Be₂⁷⁺ at a bond length of 5, lowest πu state: a lower bound from the local energy, built term by term

An electron moves around two fixed nuclei on the z axis: A, of charge 4, at z = −2.5, and B, of charge 4, at z = 2.5. Its distances are a from A and b from B. E is the lowest level with angular momentum 1 about the z axis. In atomic units, without the constant Coulomb energy between A and B,
  H = −∇²/2 + V, with V = −4/a − 4/b.
A large variational calculation gives E ≈ −2.80134 (computed), and the continuum for this symmetry starts at 0. The task is to prove a lower bound without a basis set.

Use the prolate spheroidal coordinates λ = (a + b)/5 and μ = (a − b)/5, and let p = λ² − μ², so that λ ≥ 1, −1 ≤ μ ≤ 1 and V = −16λ/(5p). The lowest state is unique and has no nodes beyond those that its symmetry forces, so it is χ times a function of λ and μ that is even in μ, where χ = x + iy. As ∇²χ = 0, ∇²(χf) = χΔf, where Δf = ∇²f + 2∇χ·∇f/χ. Then
  |∇λ|² = 4(λ² − 1)/(25p), |∇μ|² = 4(1 − μ²)/(25p), ∇λ·∇μ = 0, Δλ = 16λ/(25p), Δμ = −16μ/(25p).

The local energy of φ = χ exp(−S) is
  W = Hφ/φ = V + ΔS/2 − |∇S|²/2.
For any state ψ of this form, integration by parts gives ⟨ψ|H − W|ψ⟩ = ∫|∇ψ − ψ∇φ/φ|²/2 ≥ 0, so E ≥ inf W (Barta's inequality). Here S must be finite inside the region. It may have cusps, but no kink across a surface, which would add a delta function to W. W is concave in the coefficients of S, so optimizing them is a convex problem with one constraint for each configuration, and only a few constraints are active. Adding a multiple of f to S changes W at the rate Δf/2 − ∇S·∇f. It can raise the best bound by at most its coefficient times the sum of these rates, weighted by the active constraints' Lagrange multipliers. Limits are for ε → 0⁺. Where W diverges, the constraint is that its leading coefficient is not negative, and the rates are those of that coefficient. The rates use the printed coefficients. Multipliers and optimized values are only computed. The multipliers add up to 1, apart from those where W diverges, and negligible ones are left out. “Proved” means that W ≥ the bound, with its denominators cleared, was verified rigorously for all configurations by Bernstein subdivision. Proved bounds are rounded down, and the gaps and their percentages come from the bounds and E as printed.

Start with S = αλ, for which
  W = −2α²(λ² − 1)/(25p) + 8(α − 10)λ/(25p).
With α = 10, E ≥ −8 is proved, which leaves a gap of 5.2 to the computed E.
At the optimum, the active constraints are:
  (1) λ = 1.5, μ = 1 (on the axis, 1.3 from B): W = −0.08α² + 0.384α − 3.84, multiplier 1
  (2) λ = 1 + ε, μ = 1 (at B): εW → 4α/25 − 8/5, multiplier 7.6

Each new term comes from a scan of simple ones, with constants sized from the variational wave function. Every candidate in turn is added, with all the coefficients roughly optimized, and one is picked by how much of the gap it closes, with a penalty for a long Δf. The other candidates shown are sampled afterwards, favouring those that gain, but leaving out any that beat it or nearly tie. Pairs of the candidates shown are tried too, though some may be skipped. A pair is kept only if it looks clearly better than those tried that include the term picked and have no tiny coefficient. The search also tries dropping a term that it added earlier, or changing any constant in it. These tries are reported only when they are adopted.

Round 1. About 30 candidates are tried for a term βf, including these:
  f = 1/λ², Δf = −8(3/λ⁴ + 1/λ²)/(25p).
  f = ln(1 + λ), Δf = (16λ/(1 + λ) − 4(λ² − 1)/(1 + λ)²)/(25p).
  f = λμ², Δf = 8(λ − 3λμ²)/(25p).
  f = μ², Δf = 8(1 − 5μ²)/(25p).
Two more from the sample are left out, because their weighted sums of rates are unreliable.
With all the coefficients optimized again:
  f | rates at (1), (2) | weighted sum | best β | bound
  1/λ² | 0.82, −0.32 | −1.6 | no gain (meaning under about 1% of what is left to gain)
  ln(1 + λ) | −0.50, 0.08 | 0.11 | no gain
  λμ² | −2.0, −0.16 | −3.2 | −3.3 | −4.0
  μ² | −0.51, −0.32 | −2.9 | −2.7 | −3.0
Keep μ², so that S = αλ + βμ².
With β = −2.7 and α = 5.4, E ≥ −2.983 is proved, which leaves a gap of 0.18.
At the optimum, the active constraint is:
  (1) λ = 1.2, μ = 0.82 (0.95 from B): multiplier 1

Round 2. About 25 candidates are tried for a term γf, including these:
  f = μ²/(0.5 + λ), Δf = (8(1 − 5μ²)/(0.5 + λ) − 16λμ²/(0.5 + λ)² + 8μ²(λ² − 1)/(0.5 + λ)³)/(25p).
  f = ln(1 + λ² − μ²), Δf = (16(λ² − μ² − λ⁴ + μ⁴)/(1 + λ² − μ²)² − 8(2 − 5λ² − 5μ²)/(1 + λ² − μ²))/(25p).
  f = ln(2 + μ) + ln(2 − μ), Δf = (−16μ/(2 + μ) − 4(1 − μ²)/(2 + μ)² + 16μ/(2 − μ) − 4(1 − μ²)/(2 − μ)²)/(25p).
  f = μ²/(0.5 + μ²), Δf = (8(1 − 5μ²)/(0.5 + μ²) + 8(9μ⁴ − 5μ²)/(0.5 + μ²)² + 32(μ⁴ − μ⁶)/(0.5 + μ²)³)/(25p).
  f = ln(5 + λ²), Δf = (8(5λ² − 1)/(5 + λ²) + 16(λ² − λ⁴)/(5 + λ²)²)/(25p).
One more from the sample is left out, because its weighted sum of rates is unreliable.
With all the coefficients optimized again:
  f | rate at (1) | best γ | bound
  μ²/(0.5 + λ) | 0.013 | 0.83 | −2.968
  ln(1 + λ² − μ²) | −0.057 | −0.40 | −2.955
  ln(2 + μ) + ln(2 − μ) | −0.0094 | −13 | −2.887
  μ²/(0.5 + μ²) | −0.056 | −2.7 | −2.833
  ln(5 + λ²) | 0.0097 | 1.7 | −2.965
Keep μ²/(0.5 + μ²), so that S = αλ + βμ² + γμ²/(0.5 + μ²).
With γ = −2.67, β = −1.91 and α = 5.25, E ≥ −2.834 is proved, which leaves a gap of 0.033.
At the optimum, the active constraints are:
  (1) λ = 1.209, μ = 0.85 (0.90 from B): multiplier 0.81
  (2) λ = 1.207, μ = 0.32 (2.2 from B): multiplier 0.19

Round 3. About 25 candidates are tried for a term δf, including these:
  f = ln(1 + λ² − μ²).
  f = 1/λ².
  f = ln(1 + λ + μ) + ln(1 + λ − μ), Δf = (16(λ − μ)/(1 + λ + μ) + 4(μ² − λ²)/(1 + λ + μ)² + 16(λ + μ)/(1 + λ − μ) + 4(μ² − λ²)/(1 + λ − μ)²)/(25p).
  f = ln(λ), Δf = 4(1/λ² + 3)/(25p).
  f = μ²/(0.5 + λ).
  f = ln(0.5 + λ), Δf = (16λ/(0.5 + λ) − 4(λ² − 1)/(0.5 + λ)²)/(25p).
  f = ln(λ² + μ²), Δf = 8(2 + 3λ² + 3μ²)/(25(λ² + μ²)²).
With all the coefficients optimized again:
  f | rates at (1), (2) | weighted sum | best δ | bound
  ln(1 + λ² − μ²) | −0.024, −0.14 | −0.046 | −0.18 | −2.826
  1/λ² | 0.14, 0.074 | 0.13 | 0.092 | −2.822
  ln(1 + λ + μ) + ln(1 + λ − μ) | −0.020, −0.074 | −0.030 | −0.40 | −2.823
  ln(λ) | −0.035, −0.017 | −0.032 | −0.46 | −2.820
  μ²/(0.5 + λ) | −0.0314, 0.177 | 0.0082 | 0.32 | −2.831
  ln(0.5 + λ) | −0.018, −0.0082 | −0.016 | −0.96 | −2.819
  ln(λ² + μ²) | −0.071, 0.16 | −0.027 | −0.089 | −2.832
Keep ln(0.5 + λ), so that S = αλ + βμ² + γμ²/(0.5 + μ²) + δ ln(0.5 + λ).
With δ = −0.96, γ = −2.65, β = −1.91 and α = 5.82, E ≥ −2.8188 is proved, which leaves a gap of 0.017.
At the optimum, the active constraints are:
  (1) λ = 1.293, μ = 0.85 (1.1 from B): multiplier 0.67
  (2) λ = 1.29, μ = 0.3 (2.5 from B): multiplier 0.22
  (3) λ = 1, μ = 0.85 (between A and B, 0.38 from B): multiplier 0.11
Constraint (3) lies on λ = 1, where
  W = 4β/25 + 8(3α + 2δ − 30)/(75(1 − μ²)) − 16βμ²/(25(1 − μ²)) − 16γμ²/(25(1 − μ²)(0.5 + μ²)) + 16γμ⁴/(25(1 − μ²)(0.5 + μ²)²) + 4γ/(25(0.5 + μ²)) − 4γμ²/(5(0.5 + μ²)²) + 16γμ⁴/(25(0.5 + μ²)³) − 2(2βμ + 2γμ/(0.5 + μ²) − 2γμ³/(0.5 + μ²)²)²/25.

Round 4. Try other constants in the term μ²/(0.5 + μ²), written as μ²/(k + μ²):
  k = 0.1: −2.9390
  k = 0.2: −2.8971
  k = 1: −2.8120
  k = 3: −2.8403
Keep k = 1, so that S = αλ + βμ² + γμ²/(1 + μ²) + δ ln(0.5 + λ).
With δ = −0.96, γ = −4, β = −1.418 and α = 5.811, E ≥ −2.8121 is proved, which leaves a gap of 0.011.
At the optimum, the active constraints are:
  (1) λ = 1.291, μ = 0.67 (1.6 from B): multiplier 0.77
  (2) λ = 1.3, μ = 0.93 (0.93 from B): multiplier 0.17
  (3) λ = 1, μ = 0.93 (between A and B, 0.18 from B): multiplier 0.06

Round 5. About 14 candidates are tried for a term ηf, including these:
  f = λμ².
  f = ln(0.5 + λ + μ) + ln(0.5 + λ − μ), Δf = (16(λ − μ)/(0.5 + λ + μ) + 4(μ² − λ²)/(0.5 + λ + μ)² + 16(λ + μ)/(0.5 + λ − μ) + 4(μ² − λ²)/(0.5 + λ − μ)²)/(25p).
  f = ln(1.3 + μ) + ln(1.3 − μ), Δf = (−16μ/(1.3 + μ) − 4(1 − μ²)/(1.3 + μ)² + 16μ/(1.3 − μ) − 4(1 − μ²)/(1.3 − μ)²)/(25p).
  f = 1/λ².
  f = μ²/(0.2 + μ²), Δf = 8(1 − 20μ² − 5μ⁴)/(5(1 + 5μ²)³(λ² − μ²)).
  f = ln(λ² + μ²).
With all the coefficients optimized again:
  f | rates at (1), (2), (3) | weighted sum | best η | bound
  λμ² | 0.29, −0.71, −0.47 | 0.074 | no gain
  ln(0.5 + λ + μ) + ln(0.5 + λ − μ) | −0.31, −0.24, 6.8 | 0.13 | no gain
  ln(1.3 + μ) + ln(1.3 − μ) | −0.259, 0.433, 2.64 | 0.033 | 0.048 | −2.8116
  1/λ² | 0.21, 0.32, −4.7 | −0.066 | −0.011 | −2.8116
  μ²/(0.2 + μ²) | 0.032, −0.088, −0.54 | −0.023 | −0.59 | −2.8041
  ln(λ² + μ²) | −0.061, −0.39, 1.1 | −0.047 | no gain
Keep μ²/(0.2 + μ²), so that S = αλ + βμ² + γμ²/(1 + μ²) + δ ln(0.5 + λ) + ημ²/(0.2 + μ²).
With η = −0.59, δ = −0.97, γ = −3.38, β = −1.511 and α = 5.8062, E ≥ −2.8042 is proved, which leaves a gap of 0.0029.
At the optimum, the active constraints are:
  (1) λ = 1.294, μ = 0.87 (1.1 from B): multiplier 0.54
  (2) λ = 1.293, μ = 0.52 (1.9 from B): multiplier 0.35
  (3) λ = 1, μ = 0.87 (between A and B, 0.33 from B): multiplier 0.09
  (4) λ = 1.3, μ = 0 (in the midplane): multiplier 0.01
  (5) λ = 1, μ = 0.5 (between A and B, 1.3 from B): multiplier 0.01
Constraint (4) lies on μ = 0, where
  W = 4(β + γ + 5η)/(25λ²) + 8(α − 10)/(25λ) + 8δ/(25λ(0.5 + λ)) − 2δ(λ² − 1)/(25λ²(0.5 + λ)²) − 2(α + δ/(0.5 + λ))²(λ² − 1)/(25λ²).

Round 6. About 12 candidates are tried for a term ζf, including these:
  f = μ²/(0.5 + λ).
  f = ln(1.3 + μ) + ln(1.3 − μ).
  f = ln(λ² + μ²).
One more from the sample is left out, because its weighted sum of rates is unreliable.
With all the coefficients optimized again:
  f | rates at (1), (2), (3), (4), (5) | weighted sum | best ζ | bound
  μ²/(0.5 + λ) | −0.0201, 0.198, −0.781, 0.0526, 0.371 | −0.0076 | no gain
  ln(1.3 + μ) + ln(1.3 − μ) | 0.070, −0.26, 0.27, −0.056, −0.47 | −0.034 | −0.054 | −2.80279
  ln(λ² + μ²) | −0.26, −0.014, 1.1, −0.13, 1.1 | −0.037 | no gain
Keep ln(1.3 + μ) + ln(1.3 − μ), so that S = αλ + βμ² + γμ²/(1 + μ²) + δ ln(0.5 + λ) + ημ²/(0.2 + μ²) + ζ(ln(1.3 + μ) + ln(1.3 − μ)).
With ζ = −0.055, η = −0.6, δ = −0.97, γ = −3.26, β = −1.6026 and α = 5.8044, E ≥ −2.80283 is proved, which leaves a gap of 0.0015.

In all, S = 5.8044λ − 1.6026μ² − 3.26μ²/(1 + μ²) − 0.97 ln(0.5 + λ) − 0.6μ²/(0.2 + μ²) − 0.055(ln(1.3 + μ) + ln(1.3 − μ))
gives E ≥ −2.80283. The gap is 0.029% of the first one, and 0.053% of the binding energy. Optimized, all the terms give −2.80279, and leaving out one that was added earlier would give:
  without μ²: −2.831
  without μ²/(1 + μ²): −2.852
  without ln(0.5 + λ): −2.8178
  without μ²/(0.2 + μ²): −2.8116